Replacing the long-range repulsion in an acyclic C₁₁H₁₃ non-Kekulé triradical by a short-range lower bound

The molecule is C₁₁H₁₃, with the SMILES [CH2]C(=C)C(C([CH2])=C)=C([CH2])C=C. Its 11 carbons, numbered in that order, have one π orbital each, and the 10 bonds are 1–2–3, 4–5–6, 8–9, 10–11, 2–4, 4–8, 5–7 and 8–10. The Hamiltonian is H = −t Σ hᵢⱼ + U Σ nᵢ↑nᵢ↓ + Σ Vᵢⱼ(nᵢ − 1)(nⱼ − 1), where hᵢⱼ = Σσ (c†ᵢσ cⱼσ + h.c.) hops along a bond. Here t = 2.4 eV and U = 11.26 eV. The geometry is idealized as flat, with bonds of 1.4 Å and 120° angles; 1–2–4–5, 2–4–5–7, 2–4–8–9 and 4–8–10–11 are trans. The last sum has each pair of atoms once. At r Å apart, Vᵢⱼ is Ohno's form U/√(1 + (Ur/14.4)²) rounded to 0.01 eV, which at the shortest distances gives 7.59 eV at 1.40 Å, 5.25 eV at 2.425 Å and 4.68 eV at 2.80 Å.

E₀ is the lowest energy of this finite Pariser–Parr–Pople model with 11 π electrons. How much of the repulsion can a short-range model keep, while staying below it as an operator?

Bounds are rounded outwards (lower ones down, upper ones up), and the uniform repulsion W is rounded down. Errors come from the printed numbers.

Up to one-body terms the repulsion is ½Σᵢⱼ Vᵢⱼnᵢnⱼ, with Vᵢᵢ = U. Some of its rows are:
atom 1: 11.26, 7.59, 5.25, 5.25, 3.67, 3.28, 2.87, 4.68, 3.28, 5.25, 3.67
atom 2: 7.59, 11.26, 7.59, 7.59, 5.25, 4.68, 3.67, 5.25, 3.67, 4.68, 3.28
atom 3: 5.25, 7.59, 11.26, 5.25, 4.68, 5.25, 3.28, 3.67, 2.87, 3.28, 2.51
atom 4: 5.25, 7.59, 5.25, 11.26, 7.59, 5.25, 5.25, 7.59, 5.25, 5.25, 3.67
atom 5: 3.67, 5.25, 4.68, 7.59, 11.26, 7.59, 7.59, 5.25, 4.68, 3.67, 2.87
atom 6: 3.28, 4.68, 5.25, 5.25, 7.59, 11.26, 5.25, 3.67, 3.28, 2.87, 2.31

Put xᵢ = nᵢ − 1, so that Σxᵢ = 0; all eigenvalues below are on such neutral vectors. If V − W is positive semidefinite on them, dropping ½x·(V − W)x can only lower the energy. This is Onsager's argument, and it leaves the repulsion W and a one-body potential. The simpler model's ground state, tried in the full H, also gives an upper bound. A uniform on-site W can be as large as V's least eigenvalue, 1.715 eV, whose charge pattern is (0.09, −0.40, 0.10, 0.60, −0.39, 0.10, 0.10, −0.47, 0.14, 0.21, −0.09). With W = 1.71 eV, the dropped term's mean in H's numerical ground state is spread over V's eigenvectors as follows.

eigenvalue v | ⟨x²⟩ along it | ½(v − 1.71)⟨x²⟩
1.715 | 0.6246 | 0.002
2.283 | 0.6070 | 0.174
2.497 | 0.5380 | 0.212
3.719 | 0.5086 | 0.511
4.756 | 0.2627 | 0.400
5.949 | 0.2113 | 0.448
6.027 | 0.2840 | 0.613
8.128 | 0.1661 | 0.533
13.524 | 0.0678 | 0.400
15.993 | 0.0520 | 0.371

A small semidefinite program then chooses, for each of three ranges, a W that is positive semidefinite on neutral vectors and makes that mean nearly least, and V − W ⪰ 0 is checked exactly after rounding. The table has each entry where some W isn't 0.

atom or pair | V | W on-site | W up to one bond | W up to two bonds
1 | 11.26 | 5.19 | 5.18 | 6.34
2 | 11.26 | 0.61 | 4.51 | 5.77
3 | 11.26 | 4.43 | 4.08 | 5.87
4 | 11.26 | 2.40 | 3.82 | 6.63
5 | 11.26 | 1.00 | 4.38 | 5.92
6 | 11.26 | 3.97 | 4.51 | 5.94
7 | 11.26 | 4.30 | 4.61 | 6.13
8 | 11.26 | 0.60 | 4.07 | 4.91
9 | 11.26 | 3.67 | 4.55 | 4.52
10 | 11.26 | 1.76 | 3.43 | 3.75
11 | 11.26 | 4.15 | 5.63 | 6.03
1–2 | 7.59 | 0 | 1.75 | 2.80
2–3 | 7.59 | 0 | 1.41 | 2.66
2–4 | 7.59 | 0 | 1.19 | 2.86
4–5 | 7.59 | 0 | 1.21 | 2.88
4–8 | 7.59 | 0 | 1.09 | 2.50
5–6 | 7.59 | 0 | 1.41 | 2.70
5–7 | 7.59 | 0 | 1.57 | 2.82
8–9 | 7.59 | 0 | 1.34 | 1.53
8–10 | 7.59 | 0 | 1.05 | 1.24
10–11 | 7.59 | 0 | 1.25 | 1.56
1–3 | 5.25 | 0 | 0 | 1.54
1–4 | 5.25 | 0 | 0 | 1.12
2–5 | 5.25 | 0 | 0 | 0.43
2–8 | 5.25 | 0 | 0 | 0.51
3–4 | 5.25 | 0 | 0 | 1.11
4–6 | 5.25 | 0 | 0 | 1.11
4–7 | 5.25 | 0 | 0 | 1.08
4–9 | 5.25 | 0 | 0 | 0.58
4–10 | 5.25 | 0 | 0 | 0.51
5–8 | 5.25 | 0 | 0 | 0.54
6–7 | 5.25 | 0 | 0 | 1.51
9–10 | 5.25 | 0 | 0 | −0.02

Each interacting model's energy is certified by Barta's inequality in Lieb's cone of spin-reflection-positive states, in about 2.7 s. The best determinant found, with Sᶻ = 3/2, gives −19.261 eV, which is 1.052 eV above the last row's upper bound. Errors are measured from that bound, as shares of this correlation energy.

W | largest eigenvalue of V − W | dropped term's mean in H's state | Σ⟨nᵢ↑nᵢ↓⟩ in the simpler model | E₀ ≥ | E₀ ≤ | lower bound's error
none (Hartree) | 15.99 | 6.504 | degenerate | −28.439 | – | 772%
uniform on-site | 14.28 | 3.664 | 2.06 | −24.661 | −19.450 | 413%
on-site | 13.27 | 2.336 | 1.86 | −22.990 | −19.889 | 254%
up to one bond | 9.85 | 1.268 | 1.79 | −21.697 | −20.174 | 132%
up to two bonds | 8.01 | 0.828 | 1.75 | −21.204 | −20.239 | 85%
all of V | 0.00 | 0.000 | 1.66 | −20.314 | −20.313 | –

Cutting V off in the fluctuations x, while keeping the one-body potential, isn't safe. Taking U alone or U and the bonds' Vᵢⱼ as W leaves least eigenvalues of −9.55 and −11.04 eV in V − W, and gives energies of about −11.807 and −21.420 eV, the first of which is above E₀.